Casimir inequalities for a spin-(1, 1, ½, ½) Heisenberg strip with four sites, one square and two pentagons per cell

Each cell n ∈ ℤ has spins aₙ, bₙ, cₙ and dₙ of lengths 1, 1, ½ and ½ (ħ = 1), and

H = Σₙ [aₙ·bₙ + aₙ·cₙ + aₙ·dₙ + cₙ·aₙ₊₁ + dₙ·aₙ₊₁ + 2 bₙ·bₙ₊₁].

Bound the ground-state energy per cell, e, in exact rationals by adding angular momenta.

Bounds and percentage ranges are rounded outwards (lower ends down, upper ends up), but a fraction's decimal after ≈ is rounded to the nearest. The gap and percentages come from the printed bounds.

Averaged over n, let x = ⟨aₙ·bₙ⟩, y = ⟨aₙ·cₙ + aₙ·dₙ + cₙ·aₙ₊₁ + dₙ·aₙ₊₁⟩/4 and z = ⟨bₙ·bₙ₊₁⟩, so that e = x + 4y + 2z. A block here is two groups of spins, with one coupling inside each and one between them. The pairs in a group of total length A add up to [A(A + 1) − Σs(s + 1)]/2, and groups of lengths A ≥ B have a scalar product in [−B(A + 1), AB]. A block's lowest level, averaged over its images under the lattice's symmetries, is a linear inequality on the means, and a linear program combines these.

Single bonds give x ≥ −2, y ≥ −1 and z ≥ −2, so e ≥ −2 − 4 − 4 = −10.

Blocks of three spins:
- b₂·(b₁ + a₂) ≥ −1×(2 + 1), so x + z ≥ −3 (the last optimum had −4).
- c₁·(a₁ + a₂) ≥ −½×(2 + 1), so y ≥ −3/4 (was −1).
- b₂·(b₁ + b₃) ≥ −1×(2 + 1), so z ≥ −3/2 (was −2).
Then e = (x + z) + 4y + z ≥ −3 − 3 − 3/2 = −15/2 = −7.5. An optimal point is x = −3/2, y = −3/4, z = −3/2.

Blocks of four spins:
- b₂·(b₁ + a₂ + b₃) ≥ −1×(3 + 1), so x + 2z ≥ −4 (was −9/2).
Then e = (x + 2z) + 4y ≥ −4 − 3 = −7. An optimal point is x = −3/2, y = −3/4, z = −5/4. Such blocks of five or six gain nothing in x, y and z alone.

Bring in the uncoupled p = ⟨aₙ·bₙ₊₁ + bₙ·aₙ₊₁⟩/2, q = ⟨aₙ·aₙ₊₁⟩ and r = ⟨bₙ·bₙ₊₂⟩, which must cancel in the end:
- With b₁ + a₂ + b₃ of length 0, 1, 2 or 3, 3 b₂·(b₁ + a₂ + b₃) + b₁·a₂ + b₁·b₃ + a₂·b₃ is at least 0 − 3 = −3, −6 − 2 = −8, −9 + 0 = −9 or −12 + 3 = −9, so 3x + 6z + 2p + r ≥ −9.
- With a₁ + b₁ of length 0, 1 or 2, −2 a₂·(a₁ + b₁) + a₁·b₁ is at least 0 − 2 = −2, −2 − 1 = −3 or −4 + 1 = −3, so x − 2p − 2q ≥ −3.
- With a₁ + a₂ of length 0, 1 or 2, 4 c₁·(a₁ + a₂) + a₁·a₂ is at least 0 − 2 = −2, −4 − 1 = −5 or −6 + 1 = −5, so 8y + q ≥ −5.
- b₁·b₃ ≤ 1×1, so r ≤ 1.
Then e = (1/4)(3x + 6z + 2p + r) + (1/4)(x − 2p − 2q) + (1/2)(8y + q) + (1/2)z − (1/4)r ≥ −9/4 − 3/4 − 5/2 − 3/4 − 1/4 = −13/2 = −6.5. An optimal point is x = −1/2, y = −3/4, z = −3/2, p = 1/4, q = 1, r = 1.

All two-group blocks of up to six among nine consecutive spins (ordered a₁, b₁, c₁, d₁, a₂, …), with 16 unknowns, give e ≥ −1834/283 ≈ −6.4806 from 16 inequalities, a separate certificate that is not printed. The uncoupled p, q and r were picked with hindsight, by trying subsets of the means in this program's certificate.

From above, take products of blocks in which two groups at full length are coupled to their least total spin. The projection theorem gives the moments, and a bond between blocks has their product. Periods of 1 and 2 cells were searched.
- Single spins, repeated every two cells: point a₁, a₂, b₂ up and b₁, c₁, d₁, c₂, d₂ down. Then x = (−1 + 1)/2 = 0, y = −1/2 and z = −1, so e ≤ −4.
- Pairs: nothing lower was found.
- Up to five spins, repeated every two cells: couple c₁ + d₁ + c₂ + d₂ (spin 2) with a₂ to total spin 1, pointing down, so that, for example, ⟨c₁·a₂⟩ = −3/4, ⟨cᶻ₁⟩ = −3/8 and ⟨aᶻ₂⟩ = 1/2; point a₁, b₂ up and b₁ down. Then x = (−1 + 1/2)/2 = −1/4, y = (−4×3/4 − 4×3/8)/8 = −9/16 and z = −1, so e ≤ −9/2 = −4.5.

Numerically, locally translation-invariant density matrices on 9 spins certify e ≥ −6.167 (2 s for the best cluster tried), and a matrix-product state of bond dimension 32 certifies e ≤ −5.752 (1 s). The gap between the rational bounds −1834/283 (from all two-group blocks) and −9/2 is 1.98, about 34% of |e| ≈ 5.752. By the numerical bounds, the rational lower bound's own error is 15 to 37% of that gap.

The matrix-product state has x = −0.3685, y = −0.6712, z = −1.3494, p = 0.2029, q = 0.6153 and r = 0.7650 (uncertified). Its excess over −13/2, which includes its own error, is the sum of each inequality's slack times its multiplier:

inequality | slack | multiplier | product
3x + 6z + 2p + r ≥ −9 | 0.9689 | 1/4 | 0.2422
x − 2p − 2q ≥ −3 | 0.9951 | 1/4 | 0.2488
8y + q ≥ −5 | 0.2457 | 1/2 | 0.1229
z ≥ −3/2 | 0.1506 | 1/2 | 0.0753
r ≤ 1 | 0.2350 | 1/4 | 0.0588

These products, from the rounded means, add up to 0.7480.